Truncating the repulsion without losing the lower bound

Example 1: oxirene, in 6-31G

Oxirene (C₂H₂O, SMILES C1=CO1, with its heavy atoms numbered from the left). Its nuclei are fixed at these points, in Å:
C1 0 −0.636 0.453
C2 0 0.636 0.453
O 0 0 −0.867
H4 0 −1.649 0.747
H5 0 1.649 0.747
We keep 16 electrons in 28 localized RHF/6-31G orbitals, and freeze 6 core electrons. Filled in Hartree–Fock: 1 = σ(C1–C2), 2 = πx(C1–C2), 3 = σ(C1–C2–O), 4 = sp(C1) − sp(C2) − py(O), 5 = σ(C1–H4), 6 = σ(C2–H5), 7 = s(O), 8 = px(O). Empty: 9 = σ*(C1–C2), 10 = πx*(C1–C2), 11 = σ*(C1–O), 12 = σ*(C1–H4), 13 = σ*(C2–O), 14 = σ*(C2–H5). Outer (empty, and beyond the valence shells): 15–18 = s, px, py, pz on C1; 19–22 = s, px, py, pz on C2; 23–26 = s, px, py, pz on O; 27 = s on H4; 28 = s on H5.

H is the Hamiltonian in these orbitals, defined by its integrals rounded to doubles, and E₀ is its lowest singlet energy, in this finite basis and not the continuum. Energies are in millihartree, measured from the Hartree–Fock energy, rounded to −151.50526 hartree. Hartree–Fock means the solution that our iterations reach, which need not be the lowest. Bounds are proved, rounding errors included, and other numbers are only computed. The bounds are rounded outwards, and the windows between them come from the printed numbers. A solve can stop short of its optimum, usually by under 0.1 millihartree, so two solves of the same program can differ slightly.

A lower bound comes from a semidefinite program that writes H minus the bound as a sum of squares, plus terms that vanish at this electron number and spin. The P, Q and G conditions supply the squares O†O in which O is a sum of terms a_p a_q (P), of terms a†_p a†_q (Q), or of terms a†_p a_q and a constant (G). The T2′ condition supplies (C + u)†(C + u) + (C + v)(C + v)†, whose three-body parts cancel. Here C is a sum of cubic terms a†_p a_q a_r, and u and v are sums of single annihilators. We use the doublet part of T2′, in which C has spin ½ and is a sum of terms E_pq a_r, where E_pq = a†_p↑ a_q↑ + a†_p↓ a_q↓. The dual program minimizes the energy over one- and two-electron density matrices that give the vanishing terms a zero mean and no allowed square a negative one. No real state need have these relaxed density matrices.

An upper bound comes from a trial state, for which we try two or more choices of orbitals and starting point, suggested by a rough solve with T2′, and keep the most promising. Apart from the bound, we compute the state's second-order perturbation correction, from a random sample of its terms if there are too many to sum.

A selected-CI trial state of about 1 million determinants in natural orbitals gives E₀ ≤ −330.9, and second-order perturbation theory would lower its energy by 3.3. P, Q and G give E₀ ≥ −429.6, so the window between the bounds is 98.7 wide. Adding T2′ gives E₀ ≥ −337.6, a window of 6.7.

Large calculations often approximate the integrals by a few factors, but simply dropping the rest could move the energy either way. Here is a truncation that can only lower it. As a matrix on the 28·29/2 = 406 pairs of orbitals, (pq|rs) is positive semidefinite, so it is a sum of products L_pq L_rs, with symmetric factors L. Let L̂ = Σ L_pq a†_p a_q, summed over spin. Each factor contributes ½L̂² to H, less a one-electron term that cancels the self-repulsion. We keep every one-electron term. But for all except the first k factors we replace ½L̂² by its tangent ℓL̂ − ½ℓ², which lowers H by the square ½(L̂ − ℓ)². We then bound what is left with P, Q, G and T2′.

With ℓ equal to the trial state's mean of L̂, the loss is, to first order, half the sum of the dropped factors' variances, unless the truncation brings another state down. Any orthogonal mixing of the factors gives the same integrals, so we compare four ways to choose them. For each we show some factors, with their largest elements L_pq in √hartree, and then truncate further and further.

Eigenvectors. Diagonalize the matrix (pq|rs) on ordered pairs, and take the largest eigenvalues first.
factor | largest elements | Σ L_pq² | variance in the trial state
1 | 0.74 at 3,3: σ(C1–C2–O), σ(C1–C2–O); 0.71 at 13,13; 0.71 at 11,11 | 10000 | 120
2 | 0.53 at 7,7: s(O), s(O); 0.49 at 8,8; 0.36 at 24,24 | 3100 | 490
3 | 0.46 at 5,5: σ(C1–H4), σ(C1–H4); −0.46 at 6,6; 0.45 at 12,12 | 2400 | 360
5 | 0.27 at 27,27: outer s(H4), outer s(H4); −0.27 at 28,28; −0.24 at 12,5 | 940 | 330
29 | 0.10 at 8,4: px(O), [sp(C1) − sp(C2) − py(O)]; −0.07 at 25,24; 0.06 at 25,8 | 140 | 59
45 | 0.08 at 24,24: outer px(O), outer px(O); −0.06 at 3,3; −0.05 at 7,7 | 66 | 23
52 | 0.07 at 26,8: outer pz(O), px(O); 0.05 at 18,16; 0.05 at 22,20 | 49 | 23
Keeping the first k:
k | largest error in an integral | half the dropped variance in Hartree–Fock | in the trial state | E₀ ≥ | loss
165 | 0.016 | 0.39 | 0.39 | −338.0 | 0.4
137 | 0.24 | 2.1 | 2.2 | −339.7 | 2.1
97 | 1.8 | 18 | 18 | −355.7 | 18.1
70 | 5.2 | 56 | 57 | −395.0 | 57.4
44 | 17 | 220 | 220 | −561.7 | 224.1
29 | 26 | 560 | 550 | −899.3 | 561.7

Pivoted Cholesky. Each factor removes the largest remaining diagonal element (pq|pq).
factor | largest elements | Σ L_pq² | variance in the trial state
1 | 0.92 at 7,7: s(O), s(O); 0.81 at 8,8; 0.68 at 4,4 | 6700 | 280
2 | 0.81 at 1,1: σ(C1–C2), σ(C1–C2); 0.73 at 9,9; 0.53 at 2,2 | 4500 | 230
3 | 0.69 at 5,5: σ(C1–H4), σ(C1–H4); 0.64 at 12,12; 0.48 at 27,27 | 2100 | 190
5 | 0.47 at 3,3: σ(C1–C2–O), σ(C1–C2–O); 0.26 at 13,13; 0.26 at 11,11 | 940 | 150
18 | 0.26 at 26,26: outer pz(O), outer pz(O); −0.09 at 26,7; −0.09 at 4,4 | 140 | 35
20 | 0.24 at 14,6: σ*(C2–H5), σ(C2–H5); −0.14 at 28,14; 0.11 at 28,6 | 280 | 140
27 | 0.19 at 12,12: σ*(C1–H4), σ*(C1–H4); 0.07 at 17,5; 0.07 at 18,11 | 110 | 31
Keeping the first k:
k | largest error in an integral | half the dropped variance in Hartree–Fock | in the trial state | E₀ ≥ | loss
165 | 0.061 | 1.7 | 1.6 | −339.2 | 1.6
137 | 0.27 | 6.9 | 6.8 | −344.3 | 6.7
97 | 2.6 | 63 | 62 | −399.6 | 62.0
70 | 7.9 | 150 | 150 | −484.3 | 146.7
44 | 17 | 540 | 530 | −872.5 | 534.9

Fluctuations in Hartree–Fock. Mix the factors so that their covariance matrix in Hartree–Fock is diagonal, and take the largest variance first. To break ties, we first add 10⁻⁴ times their overlap matrix Σ L_pq L′_pq.
factor | largest elements | Σ L_pq² | variance in the trial state
1 | 0.58 at 7,7: s(O), s(O); 0.55 at 8,8; 0.41 at 24,24 | 2900 | 650
2 | 0.34 at 10,2: πx*(C1–C2), πx(C1–C2); 0.34 at 9,1; 0.29 at 5,5 | 1900 | 490
3 | 0.54 at 9,9: σ*(C1–C2), σ*(C1–C2); 0.51 at 1,1; 0.41 at 10,10 | 2800 | 410
5 | 0.33 at 12,12: σ*(C1–H4), σ*(C1–H4); 0.33 at 14,14; 0.29 at 5,5 | 1100 | 240
30 | 0.06 at 10,3: πx*(C1–C2), σ(C1–C2–O); 0.06 at 11,2; −0.06 at 13,2 | 100 | 44
35 | 0.10 at 8,7: px(O), s(O); 0.07 at 24,23; −0.06 at 2,1 | 120 | 36
36 | 0.07 at 5,5: σ(C1–H4), σ(C1–H4); −0.07 at 6,6; 0.06 at 12,12 | 120 | 33
Keeping the first k:
k | largest error in an integral | half the dropped variance in Hartree–Fock | in the trial state | E₀ ≥ | loss
165 | 0.89 | under 0.001 | 0.27 | −337.9 | 0.3
137 | 7.3 | 0.013 | 0.97 | −338.6 | 1.0
97 | 21 | 0.58 | 3.2 | −341.1 | 3.5
70 | 280 | 7.5 | 13 | −351.4 | 13.8
44 | 310 | 95 | 110 | −448.1 | 110.5
29 | 380 | 340 | 350 | −704.6 | 367.0

Fluctuations in the trial state. Do the same with their covariance in the trial state.
factor | largest elements | Σ L_pq² | variance in the trial state
1 | 0.57 at 7,7: s(O), s(O); 0.55 at 8,8; 0.40 at 24,24 | 2900 | 650
2 | 0.34 at 9,1: σ*(C1–C2), σ(C1–C2); 0.32 at 10,2; 0.25 at 5,5 | 1700 | 500
3 | 0.53 at 9,9: σ*(C1–C2), σ*(C1–C2); 0.50 at 1,1; 0.40 at 10,10 | 2600 | 410
5 | 0.35 at 14,14: σ*(C2–H5), σ*(C2–H5); 0.35 at 12,12; 0.31 at 6,6 | 1200 | 240
22 | 0.13 at 8,3: px(O), σ(C1–C2–O); −0.09 at 11,8; −0.09 at 13,8 | 150 | 66
27 | 0.08 at 16,15: outer px(C1), outer s(C1); −0.08 at 20,19; 0.07 at 8,4 | 150 | 55
52 | 0.05 at 13,13: σ*(C2–O), σ*(C2–O); −0.05 at 11,11; 0.03 at 22,22 | 39 | 9.3
Keeping the first k:
k | largest error in an integral | half the dropped variance in Hartree–Fock | in the trial state | E₀ ≥ | loss
165 | 1.1 | 0.021 | 0.055 | −337.6 | within rounding
137 | 3.2 | 0.10 | 0.25 | −337.8 | 0.2
97 | 23 | 1.1 | 2.3 | −340.0 | 2.4
70 | 270 | 8.0 | 12 | −350.6 | 13.0
44 | 310 | 96 | 110 | −447.4 | 109.8
29 | 380 | 340 | 350 | −703.7 | 366.1

The point ℓ can matter too. Any other choice adds ½ Σ (⟨L̂⟩ − ℓ)² to the first-order loss. Keeping 137 eigenvectors:
ℓ for each factor | that addition, in the trial state | E₀ ≥ | loss
its mean in the trial state | 0 | −339.7 | 2.1
its mean in Hartree–Fock | 0.0013 | −339.7 | 2.1
0 | 0.36 | −340.1 | 2.5

Among these tries, the fewest factors that still beat P, Q and G on the whole H are 70 for eigenvectors, 70 for Hartree–Fock fluctuations, 70 for trial-state fluctuations and 97 for Cholesky factors.

Example 2: the anion C₃H₅O⁻ (SMILES C=CC[O-]) with its C2–C3 bond stretched to 1.75 Å, in STO-3G

The definitions and methods carry over from above, with every symbol now referring to this example.

The anion C₃H₅O⁻ (SMILES C=CC[O-], with its heavy atoms numbered from the left), with its C2–C3 bond stretched from 1.52 to 1.75 Å. Its nuclei are fixed at these points, in Å:
C1 −0.236 −0.001 −1.809
C2 0.416 −0.309 −0.695
C3 0.242 0.495 0.85
O −0.433 −0.299 1.656
H5 −0.26 −0.647 −2.681
H6 −0.803 0.915 −1.895
H7 0.95 −1.253 −0.635
H8 1.298 0.762 1.223
H9 −0.244 1.509 0.661
We keep 24 electrons in 21 localized RHF/STO-3G orbitals, and freeze 8 core electrons. Filled in Hartree–Fock: 1 = σ(C1–C2), 2 = π(C1–C2), 3 = σ(C1–H5), 4 = σ(C1–H6), 5 = σ(C2–C3), 6 = σ(C2–H7), 7 = σ(C3–O), 8 = σ(C3–H8), 9 = σ(C3–H9), 10 = s(O), 11 = p(O), 12 = p′(O). Empty: 13 = σ*(C1–C2), 14 = π*(C1–C2), 15 = σ*(C1–H5), 16 = σ*(C1–H6), 17 = σ*(C2–C3), 18 = σ*(C2–H7), 19 = σ*(C3–O), 20 = σ*(C3–H8), 21 = σ*(C3–H9).

Energies are in millihartree, measured from the Hartree–Fock energy, rounded to −188.64602 hartree.

A selected-CI trial state of about 2 million determinants in localized orbitals gives E₀ ≤ −273.7, and second-order perturbation theory would lower its energy by 0.65. P, Q and G give E₀ ≥ −376.9, so the window between the bounds is 103.2 wide. Adding T2′ gives E₀ ≥ −278.3, a window of 4.6.

Eigenvectors.
factor | largest elements | Σ L_pq² | variance in the trial state
1 | 0.66 at 19,19: σ*(C3–O), σ*(C3–O); 0.66 at 7,7; 0.65 at 17,17 | 7000 | 49
2 | 0.51 at 10,10: s(O), s(O); 0.51 at 11,11; 0.49 at 12,12 | 3100 | 200
3 | 0.42 at 10,10: s(O), s(O); −0.33 at 8,8; 0.33 at 11,11 | 1800 | 330
5 | 0.32 at 3,3: σ(C1–H5), σ(C1–H5); 0.27 at 15,15; 0.24 at 8,8 | 740 | 170
31 | 0.07 at 18,6: σ*(C2–H7), σ(C2–H7); −0.07 at 5,5; 0.06 at 6,6 | 85 | 38
32 | 0.06 at 19,11: σ*(C3–O), p(O); 0.05 at 16,2; −0.05 at 17,7 | 80 | 47
34 | 0.05 at 15,2: σ*(C1–H5), π(C1–C2); 0.05 at 14,6; −0.05 at 14,5 | 73 | 44
Keeping the first k:
k | largest error in an integral | half the dropped variance in Hartree–Fock | in the trial state | E₀ ≥ | loss
130 | 3.7×10⁻⁴ | 0.0091 | 0.0090 | −278.3 | within rounding
91 | 0.015 | 0.37 | 0.37 | −278.7 | 0.4
64 | 1.4 | 8.6 | 8.8 | −287.1 | 8.8
49 | 2.6 | 30 | 32 | −310.5 | 32.2
35 | 16 | 170 | 170 | −455.7 | 177.4
21 | 54 | 420 | 410 | −697.9 | 419.6

Pivoted Cholesky.
factor | largest elements | Σ L_pq² | variance in the trial state
1 | 0.94 at 10,10: s(O), s(O); 0.81 at 11,11; 0.80 at 12,12 | 4000 | 160
2 | 0.84 at 1,1: σ(C1–C2), σ(C1–C2); 0.77 at 13,13; 0.62 at 2,2 | 4000 | 140
3 | 0.76 at 8,8: σ(C3–H8), σ(C3–H8); 0.68 at 20,20; 0.38 at 21,21 | 1900 | 150
5 | 0.67 at 6,6: σ(C2–H7), σ(C2–H7); 0.59 at 18,18; 0.19 at 5,5 | 1100 | 120
9 | 0.49 at 5,5: σ(C2–C3), σ(C2–C3); 0.33 at 17,17; 0.14 at 14,14 | 630 | 130
26 | 0.18 at 11,7: p(O), σ(C3–O); −0.13 at 19,11; −0.07 at 21,19 | 130 | 35
35 | 0.15 at 13,13: σ*(C1–C2), σ*(C1–C2); −0.03 at 2,2; 0.02 at 17,17 | 26 | 1.6
Keeping the first k:
k | largest error in an integral | half the dropped variance in Hartree–Fock | in the trial state | E₀ ≥ | loss
130 | 0.0018 | 0.026 | 0.026 | −278.3 | within rounding
91 | 0.065 | 1.0 | 1.0 | −279.3 | 1.0
64 | 1.5 | 22 | 21 | −299.5 | 21.2
49 | 7.0 | 74 | 73 | −351.6 | 73.3
35 | 22 | 450 | 440 | −726.1 | 447.8

Fluctuations in Hartree–Fock.
factor | largest elements | Σ L_pq² | variance in the trial state
1 | 0.37 at 14,2: π*(C1–C2), π(C1–C2); 0.32 at 13,1; −0.30 at 5,5 | 1200 | 420
2 | 0.34 at 19,7: σ*(C3–O), σ(C3–O); −0.30 at 10,10; 0.28 at 21,21 | 1300 | 430
3 | 0.47 at 13,13: σ*(C1–C2), σ*(C1–C2); 0.44 at 1,1; 0.38 at 14,14 | 1600 | 330
5 | 0.23 at 16,16: σ*(C1–H6), σ*(C1–H6); 0.22 at 4,4; 0.21 at 9,9 | 560 | 220
13 | 0.19 at 9,9: σ(C3–H9), σ(C3–H9); −0.16 at 5,5; 0.13 at 21,21 | 370 | 120
28 | 0.16 at 12,10: p′(O), s(O); −0.12 at 11,10; −0.07 at 19,17 | 140 | 28
40 | 0.05 at 7,7: σ(C3–O), σ(C3–O); 0.04 at 2,1; 0.03 at 19,19 | 21 | 4.9
Keeping the first k:
k | largest error in an integral | half the dropped variance in Hartree–Fock | in the trial state | E₀ ≥ | loss
130 | 0.034 | under 0.001 | 0.018 | −278.3 | within rounding
91 | 5.6 | 0.0053 | 1.6 | −280.0 | 1.7
64 | 24 | 0.43 | 6.8 | −285.6 | 7.3
49 | 310 | 5.6 | 15 | −294.5 | 16.2
35 | 400 | 33 | 46 | −327.9 | 49.6
21 | 420 | 220 | 250 | −558.9 | 280.6

Fluctuations in the trial state.
factor | largest elements | Σ L_pq² | variance in the trial state
1 | 0.34 at 17,17: σ*(C2–C3), σ*(C2–C3); 0.33 at 19,7; 0.31 at 5,5 | 1400 | 430
2 | 0.32 at 14,2: π*(C1–C2), π(C1–C2); 0.29 at 13,1; 0.22 at 15,15 | 1000 | 420
3 | 0.47 at 13,13: σ*(C1–C2), σ*(C1–C2); 0.44 at 1,1; 0.39 at 14,14 | 1500 | 330
5 | 0.25 at 16,16: σ*(C1–H6), σ*(C1–H6); 0.24 at 4,4; −0.23 at 16,4 | 550 | 220
21 | 0.11 at 12,12: p′(O), p′(O); 0.09 at 11,11; 0.07 at 19,7 | 93 | 52
22 | 0.07 at 13,2: σ*(C1–C2), π(C1–C2); 0.06 at 12,10; −0.05 at 14,6 | 94 | 48
26 | 0.08 at 11,10: p(O), s(O); 0.06 at 11,7; 0.06 at 20,17 | 110 | 41
Keeping the first k:
k | largest error in an integral | half the dropped variance in Hartree–Fock | in the trial state | E₀ ≥ | loss
130 | 0.049 | 0.0011 | 0.0026 | −278.3 | within rounding
91 | 0.66 | 0.059 | 0.11 | −278.4 | 0.1
64 | 260 | 1.4 | 2.7 | −281.2 | 2.9
49 | 320 | 6.8 | 14 | −292.6 | 14.3
35 | 390 | 33 | 46 | −326.8 | 48.5
21 | 420 | 230 | 250 | −554.5 | 276.2

The point ℓ can matter too. Keeping 64 eigenvectors:
ℓ for each factor | that addition, in the trial state | E₀ ≥ | loss
its mean in the trial state | 0 | −287.1 | 8.8
its mean in Hartree–Fock | 0.037 | −287.2 | 8.9
0 | 1.3 | −288.4 | 10.1

Among these tries, the fewest factors that still beat P, Q and G on the whole H are 35 for Hartree–Fock fluctuations, 35 for trial-state fluctuations, 49 for eigenvectors and 49 for Cholesky factors.

Example 3: ethynol with its C2–C1–H4 angle at 75°, in 6-31G

The definitions and methods carry over from above, with every symbol now referring to this example.

Ethynol (C₂H₂O, SMILES C#CO, with its heavy atoms numbered from the left), with its C2–C1–H4 angle set to 75°. Its nuclei are fixed at these points, in Å:
C1 0.138 1.371 0
C2 0.04 0.18 0
O −0.115 −1.116 0
H4 −0.89 1.185 0
H5 0.737 −1.565 0
We keep 16 electrons in 28 localized RHF/6-31G orbitals, and freeze 6 core electrons. Filled in Hartree–Fock: 1 = sp(C1), 2 = σ(C1–C2), 3 = πz(C1–C2), 4 = σ(C2–C1–H4), 5 = σ(C2–O), 6 = sp(O), 7 = pz(O), 8 = σ(O–H5). Empty: 9 = π*(C1–C2), 10 = πz*(C1–C2), 11 = σ*(C1–C2), 12 = σ*(C1–H4), 13 = σ*(C2–O), 14 = σ*(O–H5). Outer (empty, and beyond the valence shells): 15–18 = s, px, py, pz on C1; 19–22 = s, px, py, pz on C2; 23–26 = s, px, py, pz on O; 27 = s on H4; 28 = s on H5.

Energies are in millihartree, measured from the Hartree–Fock energy, rounded to −151.48115 hartree.

A selected-CI trial state of about 2 million determinants in localized orbitals gives E₀ ≤ −316.8, and second-order perturbation theory would lower its energy by 2.4. P, Q and G give E₀ ≥ −410.0, so the window between the bounds is 93.2 wide. Adding T2′ gives E₀ ≥ −322.8, a window of 6.0.

Eigenvectors.
factor | largest elements | Σ L_pq² | variance in the trial state
1 | 0.75 at 5,5: σ(C2–O), σ(C2–O); 0.75 at 13,13; 0.69 at 7,7 | 9800 | 120
2 | 0.48 at 6,6: sp(O), sp(O); 0.46 at 8,8; 0.45 at 7,7 | 3900 | 410
3 | 0.30 at 10,3: πz*(C1–C2), πz(C1–C2); 0.26 at 11,2; 0.25 at 1,1 | 1700 | 490
5 | 0.43 at 27,27: outer s(H4), outer s(H4); −0.31 at 12,4; 0.29 at 12,12 | 1100 | 290
11 | 0.17 at 17,17: outer py(C1), outer py(C1); 0.16 at 1,1; −0.12 at 2,2 | 440 | 140
51 | 0.06 at 25,7: outer py(O), pz(O); 0.05 at 23,7; 0.04 at 22,21 | 49 | 24
56 | 0.04 at 20,3: outer px(C2), πz(C1–C2); 0.04 at 22,20; −0.04 at 18,16 | 35 | 13
Keeping the first k:
k | largest error in an integral | half the dropped variance in Hartree–Fock | in the trial state | E₀ ≥ | loss
168 | 0.012 | 0.37 | 0.36 | −323.1 | 0.3
137 | 0.26 | 1.8 | 1.9 | −324.6 | 1.8
81 | 2.3 | 34 | 35 | −358.0 | 35.2
67 | 6.9 | 59 | 60 | −382.6 | 59.8
41 | 18 | 260 | 270 | −592.6 | 269.8
29 | 22 | 560 | 560 | −893.4 | 570.6

Pivoted Cholesky.
factor | largest elements | Σ L_pq² | variance in the trial state
1 | 0.94 at 6,6: sp(O), sp(O); 0.75 at 7,7; 0.64 at 24,24 | 6300 | 260
2 | 0.83 at 2,2: σ(C1–C2), σ(C1–C2); 0.74 at 11,11; 0.56 at 3,3 | 4900 | 220
3 | 0.65 at 8,8: σ(O–H5), σ(O–H5); 0.53 at 14,14; 0.43 at 28,28 | 1600 | 130
5 | 0.57 at 5,5: σ(C2–O), σ(C2–O); 0.43 at 13,13; 0.16 at 7,7 | 1100 | 170
6 | 0.54 at 1,1: sp(C1), sp(C1); 0.37 at 17,17; 0.34 at 15,15 | 1400 | 230
13 | 0.30 at 7,6: pz(O), sp(O); 0.22 at 26,23; 0.13 at 7,5 | 460 | 66
21 | 0.23 at 24,24: outer px(O), outer px(O); −0.09 at 8,6; −0.08 at 24,6 | 150 | 40
Keeping the first k:
k | largest error in an integral | half the dropped variance in Hartree–Fock | in the trial state | E₀ ≥ | loss
168 | 0.048 | 1.1 | 1.1 | −323.9 | 1.1
137 | 0.37 | 5.6 | 5.7 | −328.4 | 5.6
81 | 4.2 | 120 | 120 | −439.0 | 116.2
67 | 8.3 | 190 | 190 | −514.5 | 191.7
41 | 19 | 640 | 620 | −951.8 | 629.0

Fluctuations in Hartree–Fock.
factor | largest elements | Σ L_pq² | variance in the trial state
1 | 0.54 at 6,6: sp(O), sp(O); 0.52 at 7,7; 0.41 at 8,8 | 2900 | 680
2 | 0.34 at 10,3: πz*(C1–C2), πz(C1–C2); −0.32 at 13,13; 0.31 at 11,2 | 1900 | 510
3 | 0.56 at 11,11: σ*(C1–C2), σ*(C1–C2); 0.53 at 2,2; 0.42 at 10,10 | 2600 | 380
5 | 0.33 at 14,14: σ*(O–H5), σ*(O–H5); 0.32 at 28,28; 0.26 at 12,12 | 1000 | 240
29 | 0.15 at 5,5: σ(C2–O), σ(C2–O); 0.13 at 8,8; 0.10 at 13,13 | 210 | 49
37 | 0.14 at 3,2: πz(C1–C2), σ(C1–C2); 0.11 at 11,10; −0.07 at 18,17 | 140 | 30
50 | 0.09 at 7,6: pz(O), sp(O); 0.08 at 3,2; 0.08 at 18,16 | 96 | 12
Keeping the first k:
k | largest error in an integral | half the dropped variance in Hartree–Fock | in the trial state | E₀ ≥ | loss
168 | 0.90 | under 0.001 | 0.14 | −322.9 | 0.1
137 | 6.3 | 0.0063 | 0.83 | −323.6 | 0.8
81 | 38 | 2.2 | 5.9 | −329.0 | 6.2
67 | 260 | 9.5 | 15 | −338.5 | 15.7
41 | 300 | 130 | 140 | −465.4 | 142.6
29 | 340 | 340 | 350 | −687.8 | 365.0

Fluctuations in the trial state.
factor | largest elements | Σ L_pq² | variance in the trial state
1 | 0.53 at 6,6: sp(O), sp(O); 0.51 at 7,7; 0.39 at 8,8 | 2800 | 680
2 | 0.33 at 13,13: σ*(C2–O), σ*(C2–O); −0.32 at 10,3; −0.32 at 11,2 | 1900 | 510
3 | 0.55 at 11,11: σ*(C1–C2), σ*(C1–C2); 0.52 at 2,2; 0.41 at 10,10 | 2500 | 380
5 | 0.35 at 12,12: σ*(C1–H4), σ*(C1–H4); 0.34 at 4,4; 0.27 at 27,27 | 1100 | 240
18 | 0.18 at 25,25: outer py(O), outer py(O); −0.14 at 2,2; 0.14 at 5,5 | 420 | 78
34 | 0.08 at 13,9: σ*(C2–O), π*(C1–C2); 0.07 at 3,3; 0.07 at 10,10 | 140 | 39
52 | 0.04 at 26,21: outer pz(O), outer py(C2); 0.04 at 22,21; 0.04 at 18,17 | 39 | 9.2
Keeping the first k:
k | largest error in an integral | half the dropped variance in Hartree–Fock | in the trial state | E₀ ≥ | loss
168 | 0.82 | 0.012 | 0.037 | −322.8 | within rounding
137 | 2.7 | 0.088 | 0.22 | −323.0 | 0.2
81 | 190 | 2.5 | 5.2 | −328.2 | 5.4
67 | 260 | 10 | 15 | −337.9 | 15.1
41 | 300 | 130 | 140 | −464.2 | 141.4
29 | 340 | 340 | 350 | −686.1 | 363.3

The point ℓ can matter too. Keeping 137 eigenvectors:
ℓ for each factor | that addition, in the trial state | E₀ ≥ | loss
its mean in the trial state | 0 | −324.6 | 1.8
its mean in Hartree–Fock | 0.0013 | −324.6 | 1.8
0 | 0.12 | −324.7 | 1.9

Among these tries, the fewest factors that still beat P, Q and G on the whole H are 67 for eigenvectors, 67 for Hartree–Fock fluctuations, 67 for trial-state fluctuations and 137 for Cholesky factors.